Weighted clusters for a compass-type model on the Cairo pentagonal lattice, K = (−0.4, −1)

Spins 1/2 with Pauli matrices σ = (X, Y, Z) sit on the infinite Cairo pentagonal lattice (the dual of the tiling 3².4.3.4). Its 2D cell has six sites (A1, A2, B1 to B4), and B4(1,−1) is B4 shifted by (1,−1) cells. Each cell's ten bonds form two symmetry classes:
class 1, K₁ = −0.4: x-bonds A1–B3, A1–B4(1,−1), A2–B1(0,1), A2–B2; y-bonds A1–B1, A1–B2(1,0), A2–B3, A2–B4 (making a connected net)
class 2, K₂ = −1: z-bonds B1–B2, B3–B4(1,0) (making dimers)
H = Σ K σᵞᵢσᵞⱼ counts each bond once. Here γ is the bond's own axis. Bound the ground-state energy per site, e.

Bounds are rounded outwards (lower ones down, upper ones up). Gaps and percentages come from the printed numbers.

Let k₁, k₂ be the means of ⟨σᵞσᵞ⟩ over each class. Then e = −(8/15)k₁ − (1/3)k₂. A symmetry that permutes the bonds' axes permutes X, Y and Z with them, by a rotation that includes time reversal if the permutation is odd. A site's half of its bonds splits by axis into anticommuting sums, with norms (0.4, 0.4) at A1 and (0.2, 0.2, 0.5) at B1. Their squares add, so e ≥ −(1/3)√(0.4² + 0.4²) − (2/3)√(0.2² + 0.2² + 0.5²) ≥ −0.5716.

Any state bounds e from above. These repeat a unit along the given cell vectors, perhaps with commuting or disjoint gates on top, so that interval arithmetic can evaluate them on the infinite lattice.
optimized unit | repeated by | e ≤
six unentangled spins | (1,0) (0,1) | −0.3866
six spins with 10 commuting gates exp(−iθSᶻSᶻ), one a bond, in local axes | (1,0) (0,1) | −0.4580
one 12-site cluster | (1,0) (0,2) | −0.4573
one 15-site and one 9-site cluster joined by six 4-site gates | (2,0) (1,−2) | −0.4680

For Anderson's cluster bound, spread one cell's total couplings, −3.2 for k₁ and −2 for k₂, over the matching terms in a cluster, to make an operator W. Averaged over its symmetry copies, ⟨W⟩ = 6e in the ground state, so e ≥ λ/6 for its lowest eigenvalue λ. The weights can be tuned, and other terms added with weights that cancel over equivalent places, since neither changes that average. These are six of 49 clusters tried with tuned weights, each the best trade-off of bound and simplicity in its size range, except IV, picked as a weaker contrast:
I, B1 with its three neighbours: B1, B2, A1, A2(0,−1)
II, a class-2 bond with its four neighbours: B1, B2, A1, A2, A1(−1,0), A2(0,−1)
III, a pentagon with three of its seven neighbours and one further site: A1, B1, B2, A2, B3, B4(1,0), A1(−1,0), A2(0,−1), B4(0,−1)
IV, A1 with its four neighbours and four further sites: A1, B1, B3, B2(1,0), B4(1,−1), B2, B1(1,0), B3(0,−1), B4(1,0)
V, a class-2 bond with its four neighbours and four further sites: B1, B2, A1, A2, A1(−1,0), A2(0,−1), B3, B4(0,−1), B4(1,0), B3(−1,−1)
VI, B1 with its three neighbours and eight further sites: B1, B2, A1, A2(0,−1), B3, B4(0,−1), A2, A1(−1,0), B3(0,−1), B4(1,−1), B4(1,0), B3(−1,−1)

The table has certified lower bounds on e, with the number of free weights in brackets. The gap is from a row's best bound to the best trial state's energy, relative to that energy's magnitude, 0.4680.
cluster | sites | bonds by class | equal weights | tuned weights | added pair terms | added four-site terms | gap | seconds
I | 4 | 2+1 | −0.5034 | none free | none free | none free | 7.6% | <0.1
II | 6 | 4+1 | −0.5034 | none free | −0.5034 (2) | none free | 7.6% | 0.2
III | 9 | 8+2 | −0.5242 | −0.4940 (4) | −0.4940 (28) | not run | 5.6% | 0.5
IV | 9 | 4+4 | −0.5565 | none free | −0.5565 (7) | not run | 19% | 0.1
V | 10 | 8+3 | −0.4996 | −0.4910 (2) | −0.4910 (10) | not run | 4.9% | 0.4
VI | 12 | 10+4 | −0.5012 | −0.4891 (6) | −0.4891 (56) | not run | 4.5% | 8
On VI, tuned weights close 36% of the gap from −0.5012 and added pair terms none. The 6 sites of II beat the 9 of IV by 0.0531.

Number the sites of VI from 1 to 12. Each row's terms share its weight evenly.
for | terms | equal weight | mean in a ground state of that W | tuned weight
k₁ | 1–3, 1–4 | −0.64 | 0.487 | −1.04
k₁ | 2–7, 2–8 | −0.64 | 0.542 | −0.9
k₁ | 3–5, 4–6 | −0.64 | 0.429 | −0.55
k₁ | 3–10, 4–9 | −0.64 | 0.575 | −0.17
k₁ | 5–7, 6–8 | −0.64 | 0.419 | −0.54
k₂ | 1–2 | −0.5 | 0.573 | −1.27
k₂ | 5–11, 6–12 | −1 | 0.787 | −0.64
k₂ | 9–10 | −0.5 | 0.728 | −0.09
Equal weights let k₁ be 0.419 on 5–7 but 0.575 on the equivalent 3–10. Tuning gives these two terms the weights −0.27 and −0.085, and both means become 0.471 in a mixture of the tuned W's lowest states. With these rounded weights, interval Cholesky factorization proves W ≥ −2.9342, so e ≥ −0.4891.

So −0.4891 ≤ e ≤ −0.4680, which is 0.0814 to 0.1025 below the unentangled state's −0.3866. Diagonalizing 12 sites with periods (1,1) (1,−1) gives an uncertified −0.4846.
uncertified mean | optimum of cluster VI | best trial state | difference × coefficient in e
k₁ | 0.4707 | 0.4137 | 0.0304
k₂ | 0.7139 | 0.7423 | −0.0095
The last column adds up to 0.0209, which differs from cluster VI's gap of 0.0211 owing to rounding.

Retuning cluster V, without added terms, at other values of K₁ gives these bounds, beside its uncertified means:
K₁ | e ≥ | k₁ | k₂
−1 | −0.9404 | 0.61 | 0.39
−0.8 | −0.7812 | 0.59 | 0.47
−0.6 | −0.6293 | 0.55 | 0.57
−0.2 | −0.3810 | 0.33 | 0.88
0 | −0.3334 | 0.00 | 1.00
0.4 | −0.4910 | −0.48 | 0.71
Used as a trial state at another K₁, the original ground state has energy e + ((4/3)k₁)(K₁ + 0.4), which can't be below that row's bound. Since e ≤ −0.4680, K₁ = −0.2 gives k₁ ≥ (−0.3810 + 0.4680)/(4/15) ≥ 0.326 and K₁ = −0.8 gives k₁ ≤ (−0.7812 + 0.4680)/(−8/15) ≤ 0.588.